Bounds from concavity in the t–J model on the zigzag ladder at n = 3/4

Spin-½ electrons move on an infinite one-dimensional lattice, and the operators c are projected so that no site is doubly occupied. The bonds are of two types:
  α (first neighbours): j–(j+1)
  β (second neighbours): j–(j+2)
Each site has four bonds.

  H = Σ_bonds [−t T_ij + J(S_i·S_j − (1/4) n_i n_j)],

with T_ij = Σ_σ (c†_iσ c_jσ + h.c.), n_i = n_i↑ + n_i↓ and S_i the spin at i. Here t = 1 and J = 0.3. There are n = 3/4 electrons per site, and e is the ground-state energy per site. What do energy bounds at other values of J prove about w = ⟨∂H/∂J⟩ per site, in any ground state at J = 0.3?

Bounds on e and w are rounded outwards (lower ones down, upper ones up). Gaps come from the printed numbers.

Here w = ⟨S_i·S_j on α bonds⟩ − 0.25⟨n_i n_j on α bonds⟩ + ⟨S_i·S_j on β bonds⟩ − 0.25⟨n_i n_j on β bonds⟩, averaged over equivalent terms. The ground state at J = 0.3 is a trial state at any other J, so e(J) ≤ e(0.3) + (J − 0.3)w. A lower bound at a larger J therefore limits w from below, and one at a smaller J from above.

Lower bounds come from Anderson's argument. In a symmetry-averaged state equivalent terms have equal means, so one cell of H − μ Σ n_i has the same mean as any cluster operator h with the same total coefficient for each type of term. That mean is at least the lowest level of h over all particle numbers. The coefficients are optimized on the sites 0 1 2 3 4, and then on 0 1 2 3 4 5 6 7 8 9, there with T_ij and S_i·S_j allowed on further pairs, in 9 s a point. Upper bounds are from matrix-product states of bond dimension up to 56. The gap between the two is given relative to the energy that the upper bound gains over uncorrelated sites, filled at random.

At J = 0.3, with sites numbered from 1 as listed, the coefficients on five sites, at μ = 1.75, round to
  h = −0.68(T_12 + T_45)/2 − 0.32(T_23 + T_34)/2 − 0.62(T_13 + T_35)/2 − 0.38 T_24 + 0.02(S_1·S_2 + S_4·S_5)/2 + 0.28(S_2·S_3 + S_3·S_4)/2 + 0.08(S_1·S_3 + S_3·S_5)/2 + 0.22 S_2·S_4 − 0.395(n_1 n_2 + n_4 n_5)/2 + 0.32(n_2 n_3 + n_3 n_4)/2 − 0.145(n_1 n_3 + n_3 n_5)/2 + 0.07 n_2 n_4 − 0.14(n_1 + n_5)/2 − 0.98(n_2 + n_4)/2 − 0.63 n_3.
With 0, 1, 2, … electrons the lowest levels are about 0.00, −1.24, −2.08, −2.274, −2.276, −2.11. The proved minimum gives e ≥ −2.2764 + 1.75 × 0.75 = −0.9639. A separate certificate, not shown, has less rounded coefficients, and its own minimum over all particle numbers gives −0.9634.

At J = 0.6, the coefficients on five sites, at μ = 1.44, round to
  h = −0.8(T_12 + T_45)/2 − 0.2(T_23 + T_34)/2 − 0.57(T_13 + T_35)/2 − 0.43 T_24 + 0.16(S_1·S_2 + S_4·S_5)/2 + 0.44(S_2·S_3 + S_3·S_4)/2 + 0.23(S_1·S_3 + S_3·S_5)/2 + 0.37 S_2·S_4 − 0.52(n_1 n_2 + n_4 n_5)/2 + 0.37(n_2 n_3 + n_3 n_4)/2 − 0.26(n_1 n_3 + n_3 n_5)/2 + 0.11 n_2 n_4 + 0.03(n_1 + n_5)/2 − 0.99(n_2 + n_4)/2 − 0.48 n_3.
The levels are about 0.00, −1.19, −2.01, −2.210, −2.210, −2.14. The proved minimum gives e ≥ −2.2100 + 1.44 × 0.75 = −1.1300. A separate certificate with less rounded coefficients gives −1.1299.

The table's other lower bounds, including all those on 10 sites, come from separate certificates that are not shown. Unless stated otherwise, what follows uses the better lower bound in each row.
J | lower bound, 5 sites | lower bound, 10 sites | upper bound | uncorrelated sites | gap
0 | −0.7990 | −0.7249 | – | – | –
0.075 | −0.8396 | −0.7645 | – | – | –
0.15 | −0.8808 | −0.8047 | −0.7777 | −0.0422 | 3.7%
0.225 | −0.9220 | −0.8451 | – | – | –
0.3 | −0.9634 | −0.8858 | −0.8584 | −0.0844 | 3.5%
0.45 | −1.0464 | −0.9679 | – | – | –
0.6 | −1.1299 | −1.0515 | −1.0237 | −0.1688 | 3.3%
0.9 | −1.3026 | −1.2234 | – | – | –
1.2 | −1.4843 | −1.3983 | – | – | –

The chords from J = 0.3 are:
  to 0: w ≤ (−0.8584 + 0.7249)/0.3 ≤ −0.445
  to 0.075: w ≤ (−0.8584 + 0.7645)/0.225 ≤ −0.417
  to 0.15: w ≤ (−0.8584 + 0.8047)/0.15 ≤ −0.358
  to 0.225: w ≤ (−0.8584 + 0.8451)/0.075 ≤ −0.177
  to 0.45: w ≥ (−0.9679 + 0.8584)/0.15 ≥ −0.730
  to 0.6: w ≥ (−1.0515 + 0.8584)/0.3 ≥ −0.644
  to 0.9: w ≥ (−1.2234 + 0.8584)/0.6 ≥ −0.609
  to 1.2: w ≥ (−1.3983 + 0.8584)/0.9 ≥ −0.600
So −0.600 ≤ w ≤ −0.445, from J = 1.2 and 0. The trial state has −0.543 (uncertified). With five sites the range is −0.696 to −0.198. The short chord to 0.45 is not the best, and over so small a step the gap 0.0274 amounts to 0.18 in w.

At J = 0.15 the best chords go to 1.2 and 0: w ≥ (−1.3983 + 0.7777)/1.05 ≥ −0.592 and w ≤ (−0.7777 + 0.7249)/0.15 ≤ −0.352, against −0.533 in the trial state.
At J = 0.6 the best chords go to 1.2 and 0: w ≥ (−1.3983 + 1.0237)/0.6 ≥ −0.625 and w ≤ (−1.0237 + 0.7249)/0.6 ≤ −0.498, against −0.559 in the trial state.
These two ranges overlap, so they do not prove that w changes at all. Concavity also fills in the table: e(0.375) is at least the average of −0.8858 and −0.9679, so at least −0.9269, and at most −0.8584 + 0.075 × (−0.445) ≤ −0.8917.